Heat-bath dynamics of sequences of 4 letters with forbidden neighbours

Each site of an infinite chain holds one of a, b, c, d. There may be no string ad, bb, bd, ca, cc, db or dd. All allowed configurations have equal weight. At rate 1 each site is redrawn given all the others. Bound the generator's gap Δ in equilibrium.

All bounds are rounded outwards (lower ones down, upper ones up). The percentage width comes from the printed bounds, as does the percentage after “at least”, which is rounded down.

Minus the generator is H = Σhᵢ, with projectors hᵢ = 1 − (conditional average over site i). In each context, with a dot for that site, the odds of a:b:c:d are
1:1:0:0 in a·a a·c
1:0:1:0 in a·b b·b d·b
0:1:0:1 in c·a c·c
Elsewhere its value is forced.
The moves connect all fillings of 3 or more sites, so only constants are invariant.

H² is H plus anticommutators, and only nearby ones can be negative. They obey {hᵢ,hⱼ} ≥ −c(hᵢ + hⱼ), with c the largest canonical correlation below 1 between the two sites, given the rest. The leading cases, one for each nonzero value:
context | joint weights | c²
a··a | [[1,1,0,0], [1,0,0,0], [0,1,0,1], [0,0,0,0]] | 16x² − 12x + 1 = 0, x = (3 + √5)/8
b··a | [[1,1,0,0], [0,0,0,0], [0,1,0,1], [0,0,0,0]] | 1/2
So c ≤ 0.81: H² ≥ (1 − 2c)H has coefficient −0.62 and fails.

The transfer matrix on a, b, c, d is [[1,1,1,0], [1,0,1,0], [0,1,0,1], [1,0,1,0]]. From x²(x² − x − 3) = 0 its top eigenvalue is (1 + √13)/2, with left vector (1, 0.8685, 1, 0.4343) and right (1, 0.6972, 0.6056, 0.6972). Unrounded, these give P(aa) = 0.17274, P(ab) = 0.12044, P(ac) = 0.10461, P(ba) = 0.15003, P(bc) = 0.09085, P(cb) = 0.12044, P(cd) = 0.12044, P(da) = 0.07502, P(dc) = 0.04543.

Upper bounds. A test function Σₓe^(ikx)uₓ gives Δ ≤ f/S, its Dirichlet form over its variance, per site. Below, [w] is 1 where the string w occurs and 0 elsewhere. For u = [c] − [d] at k = π, f sums probability × rate × |change|² over one direction of each move that contributes: (c→a)b 0.120 × 1/2 × 1; (d→b) 0.120 × 1/2 × 1. S is the Fourier sum of the covariances at all distances, and both come from unrounded values. The best few distinct bounds from each length of string, with k the best multiple of π/2 or π/3 for each u:
u | mean | covariance at distance 0, 1, … | k | S | f | Δ ≤
[b] | 0.241 | 0.183, −0.0580, 0.0328 | π | 0.4501 | 0.1204 | 0.268
[c] | 0.241 | 0.183, −0.0580, 0.0328 | π | 0.450 | 0.0602 | 0.134
[b] − [c] | 0 | 0.482, −0.211, 0.142 | π | 1.559 | 0.1807 | 0.116
[c] − [d] | 0.120 | 0.347, −0.180, 0.0793 | π | 1.07 | 0.120 | 0.113
[ac] | 0.105 | 0.0937, −0.0109, −0.0109 | 2π/3 | 0.1273 | 0.04886 | 0.384
[cd] | 0.120 | 0.106, −0.0145, 0.00821 | π | 0.1727 | 0.06022 | 0.349
Optimizing u on 2, 3, 4, 5 sites (5, 12, 27, 63 parameters, 0.04 s) gives Δ ≤ 0.0424, 0.03814, 0.03778, 0.03775 at k = π.

Lower bounds. Let εₘ be the least nonzero level of m consecutive terms with the worst fixed boundary. Terms more than 1 apart commute, so their products are ≥ 0, and ‖h‖ ≤ 1. Squaring the block and adding its translates, as Knabe did, then gives Δ ≥ (mεₘ − 1)/(m − 1), which no length below makes positive. A semidefinite program also finds a γ for which H² − γH splits into positive m-term pieces and positive distant products, so Δ ≥ γ.
m | largest matrix | εₘ ≥ | that boundary | unknowns in the program | γ | seconds
2 | 5 | 0.1909 | a…a | 7 | fails (≈ −0.24) | 0.01
3 | 11 | 0.0923 | a…a | 62 | 0.00149 | 0.06
4 | 26 | 0.0737 | a…a | 380 | 0.0363 | 0.1
5 | 59 | 0.0626 | a…a | 2174 | 0.03758 | 2
6 | 137 | 0.0563 | a…a | – | not run | 0.04
7 | 314 | 0.0521 | a…a | – | not run | 0.3

So 0.03758 ≤ Δ ≤ 0.03775, a width of 0.45% of the upper bound. The level ε₇ exceeds Δ by at least 38%.